The spin of four strongly repelling electrons on a complete bipartite graph of 3 and 6 sites

The nine sites have one orbital each, and the 18 bonds are 3–4, 1–4, 1–5, 1–6, 1–7, 1–8, 1–9, 2–4, 2–5, 2–6, 2–7, 2–8, 2–9, 3–5, 3–6, 3–7, 3–8 and 3–9. The Hamiltonian is H = −t Σ hᵢⱼ + U Σ nᵢ↑nᵢ↓, where hᵢⱼ = Σσ (c†ᵢσ cⱼσ + h.c.) hops along a bond. Here t = 1, so energies are in units of t.

This finite Hubbard model holds four electrons, and E(S) is its lowest energy with total spin S. Which spin does the ground state have at large U, and from which U on can that be proved?

Each U that suffices for the proof is rounded up, as are bounds marked ≤. Ratios come from the printed numbers.

The one-electron levels are ±4.24264 and 0 (seven times). The fully polarized state fills the lowest four, for an energy of −4.2426 at any U. Let T be the hopping, P project on states with no doubly occupied site, and Q = 1 − P. At U = ∞ only PTP is left.

S | multiplets in P | in Q | lowest of T | lowest of PTP
0 | 252 | 288 | −8.4853 | −6.6332
1 | 378 | 252 | −8.4853 | −6.5483
2 | 126 | 0 | −4.2426 | −4.2426

The singlet wins at U = ∞, and since that state feels no repulsion, its energy E* ≈ −6.6332 is an upper bound at every U. For another spin, let γ be the height of PTP above E*, and κ the depth of T below E*, so that Q(H − E*)Q ≥ U − κ. With B = QTP, the Schur complement shows that this spin lies above E* once U > κ + ‖B(PTP − E*)⁻¹B†‖, and more crudely once U > κ + ‖B‖²/γ. For S = 1 the crude value is about 1.8521 + 28.00/0.0849. Keeping all of QHQ gives the exact U at which the spin passes E*. Each value is rounded up and verified (0.3 s in all), and covers every larger U. S = 2 has no states in Q, and stays above E*.

S | κ | γ | ‖B‖² | U that suffices: crude | with the resolvent | with all of QHQ
1 | 1.8521 | 0.0849 | 28.00 | 332 | 123 | 116

So the ground state is a singlet for every U ≥ 116. The crude test asks for 2.9 times that, and the resolvent for 1.06 times. The singlet's own energy is lower at finite U, and an upper bound found at one U holds for all smaller U. Using it in place of E* extends the proof a step at a time.

from U | E(0) ≤ | first other spin to reach it | proved down to U
116 | −6.7195 | 1 | 55.2
55.2 | −6.8069 | 1 | 35.1
35.1 | −6.8942 | 1 | 25.1
25.1 | −6.9809 | 1 | 19.2
19.2 | −7.0653 | 1 | 15.3
15.3 | −7.1475 | 1 | 12.6
12.6 | −7.2251 | 1 | 10.6
10.6 | −7.2992 | 1 | 9.05

Together these prove S = 0 for all U ≥ 9.05, where we stop. Uncertified values of E(S) − E*, for the spins that depend on U, are:

U | S = 0 | S = 1
5 | −1.018 | −0.967
10 | −0.692 | −0.618
20 | −0.418 | −0.333
50 | −0.190 | −0.102
100 | −0.099 | −0.013
200 | −0.051 | 0.035
500 | −0.021 | 0.065

Other electron numbers N < 9 go the same way, where no spin has over 2600 multiplets.

N | E* | other S | κ | γ | ‖B‖² | U with the resolvent | with all of QHQ
2 | −7.3485 (S = 0) | 1 | −3.1059 | 3.1059 | 0.00 | 0 | 0
3 | −6.9735 (S = 1/2) | 3/2 | −2.7309 | 2.7309 | 0.00 | 0 | 0
5 | −6.2075 (S = 1/2) | 3/2 | 2.2778 | 0.1629 | 25.47 | 68.4 | 62.3
5 | the same | 5/2 | −1.9649 | 1.9649 | 0.00 | 0 | 0